Two-sided Dirac bounds for a muon bound to a uniformly charged Kr nucleus

In the continuum in three dimensions (ħ = c = 1, unit mass), the radial Dirac equations are G′ + κG/r = (1 + E − V)F and F′ − κF/r = (1 − E + V)G, with V = −0.263(3 − r²/7.84)/5.6 for r < 2.8 and −0.263/r beyond. This models a fixed nucleus with Z = 36, with rounded parameters and no other forces, and mc² is taken as 105.7 MeV. Bound the lowest level above −1 for κ = −1 (1s1/2), κ = −2 (2p3/2) and κ = 1 (2p1/2). Errors are relative to the binding energy 1 − E.

Bounds are rounded outwards (lower ones down, upper ones up). Errors come from the printed numbers.

Eliminating F shows that Q = ∫[(G′ + κG/r)²/(1 + E − V) + (1 − E + V)G²] dr vanishes on an eigenfunction. Its denominator is positive for E > −1, as V ≤ 0. Completing the square with any guess y(r) for −F/G gives Q ≥ ∫(1 + y²)(L − E)G² dr, where L = V + (1 − y² + y′ − 2κy/r)/(1 + y²). So E ≥ inf L. Since Q falls as E rises, any G with Q < 0 at a trial energy under 1 puts a level below it (Talman's minimax). Averages are taken in G². From a simple start, and with coefficients from convex optimization, each step adds the term that does best and can be rounded and proved in interval arithmetic, with near ties going to the shorter formula. A few of the others, picked by rank, are compared with it, using unrounded and uncertified optima. The tables give L at a few radii, the lower bound's error, and the time to round and prove it. Errors are measured from the middle of a validated node count's interval.

Take κ = −1 (1s1/2). As V ≥ −0.263/r, E ≥ √(1 − 0.263²) ≥ 0.9647 (21%).
1. With y = 0.134, L = V + (0.982044 + 0.268/r)/1.017956 ≥ 0.9647, tightest at r = ∞.
2. Adding r/√(4 + r²) removes 67% of the error. That gain would be 97% as large with r e^(−r) and 1.9% with e^(−0.2r). The constant drops out. With y = 0.124r/√(4 + r²), y′ + 2y/r = 0.248(6 + r²)/(4 + r²)^(3/2) and L ≥ 0.9689, tightest at r ≈ 2.7 and 12.
A node count gives 0.97093232 < E < 0.97093233.
step | L(1) | L(3.2) | L(6.1) | L(10) | L(20) | error | time
1 | 1.0931 | 0.9648 | 0.9648 | 0.9647 | 0.9647 | 21% | 10 ms
2 | 1.0138 | 0.9701 | 0.9695 | 0.9690 | 0.9691 | 7.0% | 70 ms
G = r e^(−0.21r) has ⟨V⟩ ≈ −0.0504200 and ⟨0.21²/(1.9714 − V)⟩ ≈ 0.0218168, whose sum is below −0.0286, so E ≤ 0.9714 (1.6%). G = r e^(−0.239√(r² + 6.25)) has ⟨V⟩ ≈ −0.051567178 and ⟨(0.239r/√(6.25 + r²))²/(1.9709373 − V)⟩ ≈ 0.022504393, whose sum is below −0.0290627, so E ≤ 0.9709373 (0.017%). The Schrödinger equation gives about 0.971105, rest mass included, which these bounds exclude even without the node count.

Take κ = −2 (2p3/2). As V ≥ −0.263/r, E ≥ √(1 − (0.263/2)²) ≥ 0.991316 (0.14%).
1. With y = 0.066037, y′ + 4y/r = 0.264148/r and L ≥ 0.991316, tightest at r = ∞.
A node count gives 0.991328228 < E < 0.991328229.
step | L(5) | L(11) | L(18) | L(27) | L(40) | error | time
1 | 0.991316 | 0.991316 | 0.991316 | 0.991316 | 0.991316 | 0.14% | 20 ms
G = r² e^(−0.13r) has ⟨V⟩ ≈ −0.017083694 and ⟨0.13²/(1.9913311 − V)⟩ ≈ 0.008414790, whose sum is below −0.0086689, so E ≤ 0.9913311 (0.033%). G = r^2.01 e^(−0.133r) has ⟨V⟩ ≈ −0.0173905324 and ⟨(0.01/r − 0.133)²/(1.9913287 − V)⟩ ≈ 0.0087192232, whose sum is below −0.0086713, so E ≤ 0.9913287 (0.0054%).

Take κ = 1 (2p1/2).
1. With y = −1.407/r + 0.063, y′ − 2y/r = 4.221/r² − 0.126/r and L ≥ 0.99092, tightest at r ≈ 15.
2. Adding r/(25 + r²) removes 89% of the error. That gain would be 98% as large with 1/(1 + r). With y = −1.407/r + 0.0663 − 0.075r/(25 + r²), y′ − 2y/r = 4.221/r² − 0.1326/r + 0.075(25 + 3r²)/(25 + r²)² and L ≥ 0.991164, tightest at r ≈ 24.
A node count gives 0.991193364 < E < 0.991193365.
step | L(5) | L(10) | L(17) | L(27) | L(40) | error | time
1 | 0.99345 | 0.99113 | 0.99094 | 0.99115 | 0.99137 | 3.1% | 90 ms
2 | 0.991436 | 0.991169 | 0.991168 | 0.991165 | 0.991173 | 0.33% | 0.3 s
G = r² e^(−0.14r) has ⟨V⟩ ≈ −0.01839413 and ⟨(3/r − 0.14)²/(1.991207 − V)⟩ ≈ 0.00960056, whose sum is below −0.008793, so E ≤ 0.991207 (0.15%). G = r^1.98 e^(−0.134r) has ⟨V⟩ ≈ −0.0177846724 and ⟨(2.98/r − 0.134)²/(1.99119436 − V)⟩ ≈ 0.0089790230, whose sum is below −0.00880564, so E ≤ 0.99119436 (0.011%).

Without the node counts, the best bounds above put E(−2) − E(−1) between 2.15 and 2.38 MeV, and E(1) − E(−2) between −0.0175 and −0.0128 MeV, which fixes the sign of this spin–orbit splitting.